The spatial extent of PF₂ from energy bounds alone

PF₂ lies in the yz plane, with z pointing from P along the bisector of its two equal bonds. It has P–F = 1.62 Å and ∠FPF = 99°. Ĥ is the Coulomb Hamiltonian of 17 electrons (16 more are frozen) in 11 orbitals: 3b₂² 6a₁² 4b₂² 7a₁² 2b₁² 1a₂² 5b₂² 8a₁² 3b₁¹ of Hartree–Fock (ROHF) in cc-pVDZ, and the 2 virtual combinations closest to the STO-3G space. Its rounded integrals define a finite-basis problem, not the continuum one. Energies are in mEh, with totals counted from E(ROHF) = −539.634 Eh. The spin-averaged Fock levels are 3b₂ −1605 (93% on F), 6a₁ −868 (59% on F), 4b₂ −733 (85% on F), 7a₁ −711 (90% on F), 2b₁ −703 (91% on F), 1a₂ −668 (100% on F), 5b₂ −644 (100% on F), 8a₁ −518 (67% on P), 3b₁ −154 (91% on P), 6b₂ 299 (79% on P) and 9a₁ 345 (71% on P). Percentages are uncertified weights of orbitals on sets of like atoms and, below, of vectors in excitations i → a of the ROHF determinant (only the largest are listed).

ψ is the lowest of 1350 ²B₁ states (in C₂v), and A is the spatial extent, Σr² over the 17 active electrons, about the centre of nuclear charge (in a₀²). Operators are projected on these states. Enclose ⟨A⟩ in ψ from the concavity of the lowest energy of Ĥ + λA, using a sharp floor under the second level and these trial states, found anew at each λ in fixed orbitals: configuration interaction truncated by excitation rank. Bounds are rounded outwards. Widths are taken from the printed bounds; other table entries, intermediate steps and diagnostics use unrounded values.

As exceptions, the worked example's bounds on ⟨A⟩, its δ, each λ* and ratios quoted in the text come from the printed numbers. The Ritz bound U is rounded up, and Temple's L down.

Shell by shell, ROHF gives 2×6.858 (3b₂) + 2×7.021 (6a₁) + 2×7.669 (4b₂) + 2×7.505 (7a₁) + 2×7.461 (2b₁) + 2×7.700 (1a₂) + 2×7.957 (5b₂) + 2×8.342 (8a₁) + 7.499 (3b₁) ≈ 128.53. A's spectrum lies between A₋ = 110 and A₊ = 136.6. With ψ as a trial state, the lowest ²B₁ level of Ĥ + λ(A − 128.5) obeys E₀(λ) ≤ E₀(0) + λ(⟨A⟩ − 128.5). So ⟨A⟩ is enclosed by a Ritz bound U ≥ E₀(0) and Temple's L = E − σ²/(β − E) ≤ E₀(±λ), where E and σ are a trial state's mean energy and spread. β is the second level (at λ = 0, 84% 2b₁ → 3b₁) rounded down, and is proved by an untimed Cholesky factorization after lifting the lowest state. λ is in mEh per a₀².

CISD (132 functions) has U = −40.6. At λ = 20, L = −53.83 − 77.106²/(319 + 53.83) ≈ −69.8, so ⟨A⟩ ≥ 128.5 + (−69.8 + 40.6)/20 ≈ 127.0. At λ = −20, L = −41.05 − 77.736²/(333 + 41.05) ≈ −57.3, so ⟨A⟩ ≤ 128.5 + (−40.6 + 57.3)/20 ≈ 129.4.
λ | E | σ | β | L | ⟨A⟩
−100 | −144.3 | 91.1 | 214 | −167.5 | ≤ 129.8
−50 | −63.2 | 85.5 | 306 | −83.0 | ≤ 129.4
−20 | −41.1 | 77.7 | 333 | −57.3 | ≤ 129.4
−10 | −39.3 | 75.5 | 335 | −54.6 | ≤ 129.9
−5 | −39.6 | 74.8 | 335 | −54.5 | ≤ 131.3
0 | −40.7 | 74.3 | 334 | −55.4 | –
5 | −42.6 | 74.3 | 332 | −57.4 | ≥ 125.1
10 | −45.4 | 74.7 | 329 | −60.4 | ≥ 126.5
20 | −53.8 | 77.1 | 319 | −69.8 | ≥ 127.0
50 | −103.2 | 98.5 | 225 | −132.8 | ≥ 126.6
100 | −279.2 | 168 | −86 | −424.9 | ≥ 124.6

Summed over excited states, the uncertified curvature −E₀″(0) is χ = 2×0.754²/503 (56% 8a₁ → 9a₁) + 2×1.68²/822 (23% 2b₁ 8a₁ → 3b₁ 9a₁) + 2×2.14²/825 (47% 6a₁ → 9a₁) + 2×1.39²/860 (37% 6a₁ → 9a₁) + … ≈ 0.0351. If the uncertainty δ = U − L(0) = 14.8 and χ stayed constant, ±λ would give a width of 2δ/λ + χλ, which is least, 2.0, at λ* = √(29.6/0.0351) ≈ 29. Of the actual 2.4, rounding aside, about 60% comes from the errors of L, 31% from curvature and the rest from the error of U.

For each trial space, trying round λ in a range set by λ*, the excitation gap and A's spread, and with the width in units of 0.336, the distance from ROHF's 128.525 to the uncertified true 128.189:
trial | dimension | ms each | δ | λ* | best λ tried | lower | upper | width
ROHF | 1 | <0.1 | 200 | 110 | ±50 | 119 | 136 | 51
CIS | 14 | 0.2 | 190 | 100 | 50, −100 | 121.7 | 131.0 | 28
CISD | 132 | 0.6 | 15 | 29 | ±20 | 127.0 | 129.4 | 7.1
CISDT | 533 | 9 | 3.2 | 14 | ±10 | 127.64 | 128.64 | 3.0
CISDTQ | 1104 | 91 | 0.12 | 2.6 | ±2 | 128.09 | 128.29 | 0.60

From CISD to CISDTQ, δ shrinks 120-fold and the width 12-fold. The ROHF value, 128.525, is first excluded by CISDTQ, and that proves that correlation in this space lowers ⟨A⟩ by 0.23 to 0.44 a₀². Of the uncertified shift, −0.336, changes of occupation (chiefly 4b₂ −0.014, 8a₁ −0.021, 3b₁ +0.008, 6b₂ +0.027 and 9a₁ +0.027) supply −0.142. The other −0.194 is off-diagonal, A_pq times the density matrix, with its largest terms from 6a₁–9a₁ (2×2.42×(−0.0249) ≈ −0.12), 4b₂–6b₂ (2×1.03×(−0.0261) ≈ −0.054) and 2b₁–3b₁ (2×0.456×(−0.0363) ≈ −0.033).

Varying P–F, with new orbitals, CISDTQ gives:
P–F | ROHF value | β − U | δ | λ | lower | upper
1.40 Å | 107.65 | 520 | 0.027 | ±2 | 107.509 | 107.565
1.62 Å | 128.53 | 377 | 0.12 | ±2 | 128.09 | 128.29
1.90 Å | 159.68 | 246 | 0.66 | ±5 | 158.39 | 159.10
2.20 Å | 198.94 | 156 | 2.1 | ±5 | 195.7 | 197.6

So ⟨A⟩ rises at each step from 1.40 Å to 2.20 Å.